A band-filling lower bound for the Hubbard model on the hyperkagome lattice at n = 1/2

Spin-½ electrons move on an infinite three-dimensional lattice with sites A, B, C, D, E and F in each cell. Each cell's bonds, with the far end's cell offset in brackets, are A–B, A–C, A–D, B–C, B–E, C–F, D–B(1,0,0), D–E(1,0,0), E–C(0,1,0), E–F(0,1,0), F–A(0,0,1), F–D(0,0,1). Each site has four bonds.

  H = −Σ_bonds t T_ij + Σ_sites U d_i,

with T_ij = Σ_σ (c†_iσ c_jσ + h.c.), n_i = n_i↑ + n_i↓ and d_i = n_i↑ n_i↓. Here t = 1 and U = 4. There are n = 1/2 electrons per site, or 3 per cell, and e is the ground-state energy per site. How well does Pauli's principle for the Hubbard operators bound e?

Bounds are rounded outwards (lower ones down, upper ones up). Gaps and percentages come from the printed numbers.

All sites are equivalent, so a ground state averaged over lattice symmetries and spin rotations has ⟨n_iσ⟩ = 1/4. Split c_σ into ξ_σ = c_σ(1 − n_−σ) and η_σ = c_σ n_−σ. Their mean anticommutators are 3/4 and 1/4, with no cross term. On a site Σ_σ η†η = 2d and ξ†η = 0, so for any μ and λ, H − μN is a quadratic form in (ξ, η). Each level ε of the hopping matrix gives it the block [[ε − μ, ε − λ], [ε − λ, ε − μ + 2]]. Since 0 ≤ A†A ≤ {A, A†} for any sum A of these operators, the matching block of occupations lies between 0 and diag(3/4, 1/4). Its least energy f is the sum of the negative eigenvalues of that diagonal matrix times the form's block. They solve E² − τE + D = 0, with τ the product's trace and D its determinant. With both spins,
  e ≥ 0.5μ + 2 avg f(ε),
where avg is the mean over the levels.

At wave vector k the levels solve ε⁶ − 12ε⁴ + (8 + 2 cos k₁ + 2 cos k₂ + 2 cos k₃ + 2 cos(k₁ + k₂ + k₃))ε³ + (30 − 6 cos k₁ − 6 cos k₂ − 6 cos k₃ − 2 cos(k₁ + k₂) − 2 cos(k₁ + k₃) − 2 cos(k₂ + k₃) − 6 cos(k₁ + k₂ + k₃))ε² − (24 − 8 cos(k₁ + k₂) − 8 cos(k₁ + k₃) − 8 cos(k₂ + k₃))ε − 8 + 8 cos k₁ + 8 cos k₂ + 8 cos k₃ − 8 cos(k₁ + k₂) − 8 cos(k₁ + k₃) − 8 cos(k₂ + k₃) + 8 cos(k₁ + k₂ + k₃) = 0. Let w sum the products of t over the walks of j steps from A to each site. By j:
    1: 1 on F(0,0,−1), B, C, D. Σw² = 4.
    2: 4 on A; 1 on D(−1,0,0), E(0,−1,−1), E(0,−1,0), C(0,0,−1), F(0,0,−1), B, C, D, E, F, B(1,0,0), E(1,0,0). Σw² = 28.
    3: 7 on 4 sites; 4 on A; 2 on 8 sites; 1 on 16 sites. Σw² = 260.
    4: 28 on A; 15 on 4 sites; 11 on 8 sites; 3 on 16 sites; 1 on 32 sites. Σw² = 2828.
    5: 65 on 4 sites; 60 on A; 32 on 8 sites; 16 on 16 sites; 4 on 32 sites; 2 on 10 sites; 1 on 44 sites. Σw² = 33384.
    6: 260 on A; 189 on 4 sites; 129 on 8 sites; 56 on 16 sites; 24 on 4 sites; 23 on 12 sites; 22 on 16 sites; 11 on 8 sites; 10 on A(−1,0,−1), A(1,0,1); 6 on 24 sites; 5 on 20 sites; 2 on 6 sites; 1 on 64 sites. Σw² = 412804.
The moment M_j = avg ε^j is (−1)^j w at the start, and M_2j = Σw². These and longer walks give M_1 = 0, M_2 = 4, M_3 = −4, M_4 = 28, M_5 = −60, M_6 = 260, M_7 = −756 and M_8 = 2828.

A site's |t| add up to 4, so x = ε/4 lies in [−1, 1], and any polynomial p(x) ≤ f there gives a bound. It suffices that p ≤ 0, p ≤ τ and p² − τp + D ≥ 0, which exact root isolation confirms. The mean of x^j is M_j/4^j, shown rounded where it is long.
  μ = −0.8, λ = −1.7: τ = ε + 1.3, D = 0.0375ε − 0.121875, p = −1.608x² + 1.015x − 0.191, and −0.4 + 2(−0.191 − 1.608 × 0.25) gives e ≥ −1.5860.
  μ = −1.7, λ = −2.6: τ = ε + 2.2, D = 0.0375ε − 0.088125, p = −0.712x⁴ + 0.903x³ − 0.43x² + 0.151x − 0.04, and −0.85 + 2(−0.04 − 0.43 × 0.25 + 0.903 × (−0.0625) − 0.712 × 0.10938) gives e ≥ −1.4137.
  μ = −1.5, λ = −2.3: τ = ε + 2, D = 0.075ε − 0.0075, p = 0.99x⁶ − 0.599x⁵ − 1.534x⁴ + 1.595x³ − 0.519x² + 0.076x − 0.01, and −0.75 + 2(−0.01 − 0.519 × 0.25 + 1.595 × (−0.0625) − 1.534 × 0.10938 − 0.599 × (−15/256) + 0.99 × 65/1024) gives e ≥ −1.3686.
For the last, with each entry rounded from its exact value:
ε | τ | D | roots | f | p
−4 | −2.000 | −0.308 | −2.143, 0.143 | −2.143 | −2.145
−3 | −1.000 | −0.233 | −1.195, 0.195 | −1.195 | −1.199
−2 | 0 | −0.158 | −0.397, 0.397 | −0.397 | −0.439
−1 | 1.000 | −0.083 | −0.077, 1.077 | −0.077 | −0.092
0 | 2.000 | −0.008 | −0.004, 2.004 | −0.004 | −0.010
1 | 3.000 | 0.068 | 0.023, 2.977 | 0 | −0.005
2 | 4.000 | 0.143 | 0.036, 3.964 | 0 | −0.002
3 | 5.000 | 0.218 | 0.044, 4.956 | 0 | −0.023
4 | 6.000 | 0.293 | 0.049, 5.951 | 0 | −0.001

Upper bounds come from trial states. Uncorrelated sites, filled at random so as to minimize just the on-site terms, have energy 0. A Hartree–Fock state with no appreciable local spins and about equal densities on all sites gives e ≤ −1.1783. Separate rods holding 19/24 of the bonds, in matrix-product states of bond dimension 50, give e ≤ −1.0963. A gap is the distance from a lower bound to −1.1783, relative to the energy 1.1783 gained over the uncorrelated sites.

Higher degrees use longer walks:
highest degree allowed | μ | λ | lower bound | gap | seconds
2 | −0.8 | −1.7 | −1.5860 | 35% | 0.2
4 | −1.7 | −2.6 | −1.4137 | 20% | 0.1
6 | −1.5 | −2.3 | −1.3686 | 16% | 0.2
8 | −1.49 | −2.2 | −1.3478 | 14% | 0.2
12 | −1.49 | −2.16 | −1.3447 | 14% | 0.3
16 | −1.47 | −2.19 | −1.3440 | 14% | 0.4
24 | −1.47 | −2.18 | −1.3434 | 14% | 1

Bounding the two parts of H separately gives −1.4421 for the free band (at degree 24) and 0 for the on-site term, a gap of 22%. The table's last row closes 37% of that. With λ = μ, so that no multiple of ξ†η = 0 is added to H − μ Σ c†c, degree 24 gives −1.4013 in place of −1.3434.

Anderson's bound instead spreads one cell of H − μN over equivalent terms of an operator h on the sites A000 D000 B100 E100 C110 F110, numbered from 1, and takes its lowest level over all particle numbers. Sites are named by position, so B100 is site B of cell (1,0,0). The best weights, at μ = −1.01, round to
  h = −1.77 T_12 − 0.4 T_23 − 3.64 T_24 − 1.69 T_34 − 4.75(T_45 + T_46)/2 + 0.25 T_56 − 0.22 d_1 + 6.14 d_2 + 1.85 d_3 + 13.37 d_4 + 2.86(d_5 + d_6)/2 + 0.89 n_1 + 1.79 n_2 − 0.41 n_3 + 3.55 n_4 + 0.24(n_5 + n_6)/2.
With 0, 1, 2, … electrons the lowest levels are about 0.00, −3.53, −5.971, −5.966, −5.963, −5.90, −5.55, −4.43, −3.06, 0.32, 5.26, 17.18, 36.12. The proved minimum gives e ≥ [−5.9706 − 1.01 × 3]/6 = −1.5001. A separate certificate, not shown, has less rounded coefficients, and its own minimum over all particle numbers gives −1.4994.
Below, n varies, and new upper bounds are from mean-field states.
n | separate parts | degree 24 | cluster | upper bound
1/4 | −0.8502 | −0.8404 | −0.9617 | −0.7797
1/2 | −1.4421 | −1.3434 | −1.4994 | −1.1783
3/4 | −1.7546 | −1.4206 | −1.5456 | −1.1845
1 | −1.7575 | −1.0907 | −1.1750 | −0.7527
The cluster never beats the degree-24 bound here.

Result: −1.3434 ≤ e ≤ −1.1783, a gap of 14%. The lower bound comes from band filling at degree 24, by a separate certificate that is not shown.